A sum of squares for free fermions on a graph of five sites and seven bonds

The c are fermion operators, and n = c†c. There are N particles. Enclose the lowest eigenvalue E₀ of
  (a) H = −2n₁ − 2n₅ − (3c†₁c₂ + 3c†₁c₃ + 3c†₁c₄ + 3c†₂c₅ + 3c†₃c₄ + 3c†₃c₅ + 3c†₄c₅ + h.c.); N = 2
  (b) H = −(c†₁c₂ + c†₁c₃ − c†₁c₄ + c†₂c₅ + c†₃c₄ − c†₃c₅ + c†₄c₅ + h.c.); N = 3

Bounds are rounded outwards (lower ones down, upper ones up). Unless stated otherwise, percentages come from the rounded numbers as printed.

(a) The aim is to write the energy as a constant plus squares A†A, whose means cannot be negative. H is unchanged by complex conjugation and the site permutations (1 5) and (3 4). Average the ground state over the group that these generate, and write ≃ between operators that then have equal means. Then H ≃ −4n₁ − 12c†₁c₂ − 24c†₁c₃ − 6c†₃c₄. Take
  A₁ = 5c₁ − 5c₂ + 2c₃ − 9c₄ + 5c₅
    A₁†A₁ = 25n₁ + 25n₂ + 4n₃ + 81n₄ + 25n₅ − (25c†₁c₂ − 10c†₁c₃ + 45c†₁c₄ − 25c†₁c₅ + 10c†₂c₃ − 45c†₂c₄ + 25c†₂c₅ + 18c†₃c₄ − 10c†₃c₅ + 45c†₄c₅ + h.c.) ≃ 50n₁ + 25n₂ + 85n₃ − 100c†₁c₂ − 140c†₁c₃ + 50c†₁c₅ + 70c†₂c₃ − 36c†₃c₄
  A₂ = 5c†₁ + 5c†₂ + 7c†₃ + 7c†₄ + 11c†₅
    A₂†A₂ = 269 − 25n₁ − 25n₂ − 49n₃ − 49n₄ − 121n₅ − (25c†₁c₂ + 35c†₁c₃ + 35c†₁c₄ + 55c†₁c₅ + 35c†₂c₃ + 35c†₂c₄ + 55c†₂c₅ + 49c†₃c₄ + 77c†₃c₅ + 77c†₄c₅ + h.c.) ≃ 269 − 146n₁ − 25n₂ − 98n₃ − 160c†₁c₂ − 448c†₁c₃ − 110c†₁c₅ − 140c†₂c₃ − 98c†₃c₄
  (Σn − 2) ≃ −2 + 2n₁ + n₂ + 2n₃, whose mean is 0
Let W = 2A₁†A₁ + A₂†A₂ − 37(Σn − 2), and compare it with the energy term by term:
operator | coefficient in W | in 30H
c†₁c₂ | 2·(−100) − 160 = −360 | −360
c†₁c₃ | 2·(−140) − 448 = −728 | −720
c†₃c₄ | 2·(−36) − 98 = −170 | −180
n₁ | 2·50 − 146 − 37·2 = −120 | −120
c†₁c₅ | 2·50 − 110 = −10 | 0
n₂ | 2·25 − 25 − 37 = −12 | 0
c†₂c₃ | 2·70 − 140 = 0 | 0
n₃ | 2·85 − 98 − 37·2 = −2 | 0
1 | 269 − 37·(−2) = 343 | 0
So 30H ≃ W − 343 + 12n₂ + 2n₃ + 8c†₁c₃ + 10c†₁c₅ − 10c†₃c₄. As ⟨W⟩ ≥ 0 and products of n's have means in [0, 1] and the other terms in [−½, ½], E₀ ≥ (−343 − 4 − 5 − 5)/30 = −119/10 = −11.9.

For an upper bound, take the state (unnormalized; a ket lists its sites' occupations, and its own creation operators stand in the order of those sites):
  2|11000⟩ + 3|10100⟩ + 3|10010⟩ + 6|10001⟩ + 2|01001⟩ + 3|00101⟩ + 3|00011⟩ on sites 1, 2, 3, 4 and 5, with ⟨c†₁c₂⟩ = ⟨c†₂c₅⟩ = 3/20, ⟨c†₁c₃⟩ = ⟨c†₁c₄⟩ = ⟨c†₃c₄⟩ = ⟨c†₃c₅⟩ = ⟨c†₄c₅⟩ = 9/40, ⟨n₁⟩ = ⟨n₅⟩ = 29/40
This gives −12·(3/20) − 30·(9/40) = −171/20 from the hopping and −4·(29/40) = −29/10 from the site terms. So ⟨H⟩ = −11.45.

Hence −11.9 ≤ E₀ ≤ −11.45, a gap of 5.3% of the energy that the trial state gains by hopping (8.55). Numerically (uncertified) E₀ ≈ −11.4675, so the lower bound has 96% of the slack. Of the unrounded lower bound's slack in the ground state, in shares rounded to add up, the squares in turn hold under 1%, 2%, and the leftover terms 98%.

(b) H is unchanged by complex conjugation and the site permutation (1 5)(3 4). Average the ground state over the group that these generate, and write ≃ between operators that then have equal means. Then H ≃ −4c†₁c₂ − 4c†₁c₃ + 4c†₁c₄ − 2c†₃c₄. Take
  A₁ = 3c₁ − 2c₂ − 2c₃ + 2c₄
    A₁†A₁ = 9n₁ + 4n₂ + 4n₃ + 4n₄ − (6c†₁c₂ + 6c†₁c₃ − 6c†₁c₄ − 4c†₂c₃ + 4c†₂c₄ + 4c†₃c₄ + h.c.) ≃ 9n₁ + 4n₂ + 8n₃ − 12c†₁c₂ − 12c†₁c₃ + 12c†₁c₄ − 8c†₃c₄
  A₂ = 2c†₁ + c†₂ + c†₃ − c†₄
    A₂†A₂ = 7 − 4n₁ − n₂ − n₃ − n₄ − (2c†₁c₂ + 2c†₁c₃ − 2c†₁c₄ + c†₂c₃ − c†₂c₄ − c†₃c₄ + h.c.) ≃ 7 − 4n₁ − n₂ − 2n₃ − 4c†₁c₂ − 4c†₁c₃ + 4c†₁c₄ + 2c†₃c₄
  (Σn − 3) ≃ −3 + 2n₁ + n₂ + 2n₃, whose mean is 0
Let W = 17A₁†A₁ + 9A₂†A₂ − 59(Σn − 3):
operator | in W | in 60H
c†₁c₂ | 17·(−12) + 9·(−4) = −240 | −240
c†₁c₃ | 17·(−12) + 9·(−4) = −240 | −240
c†₁c₄ | 17·12 + 9·4 = 240 | 240
c†₃c₄ | 17·(−8) + 9·2 = −118 | −120
n₁ | 17·9 + 9·(−4) − 59·2 = −1 | 0
n₂ | 17·4 + 9·(−1) − 59 = 0 | 0
n₃ | 17·8 + 9·(−2) − 59·2 = 0 | 0
1 | 9·7 − 59·(−3) = 240 | 0
So 60H ≃ W − 240 + n₁ − 2c†₃c₄. Thus E₀ ≥ (−240 − 1)/60 = −241/60 ≥ −4.0167.

For an upper bound, take the state:
  2|11100⟩ + 2|11010⟩ − 2|10110⟩ − 3|10101⟩ − 3|10011⟩ − 3|01110⟩ − 2|01101⟩ − 2|01011⟩ − 2|00111⟩ on sites 1, 2, 3, 4 and 5, with ⟨c†₁c₂⟩ = ⟨c†₂c₅⟩ = 6/17, ⟨c†₁c₃⟩ = ⟨c†₄c₅⟩ = 4/17, ⟨c†₁c₄⟩ = ⟨c†₃c₅⟩ = −4/17, ⟨c†₃c₄⟩ = 1/3
This gives −4·(6/17) − 4·(4/17) + 4·(−4/17) − 2·(1/3) = −202/51 from the hopping. So ⟨H⟩ = −202/51 ≤ −3.9607.

Hence −4.0167 ≤ E₀ ≤ −3.9607, a gap of 1.4% of the energy that the trial state gains by hopping (3.961). Numerically E₀ ≈ −3.9758, so the lower bound has 73% of the slack. The squares hold 8%, 54%, and the leftover terms 38%.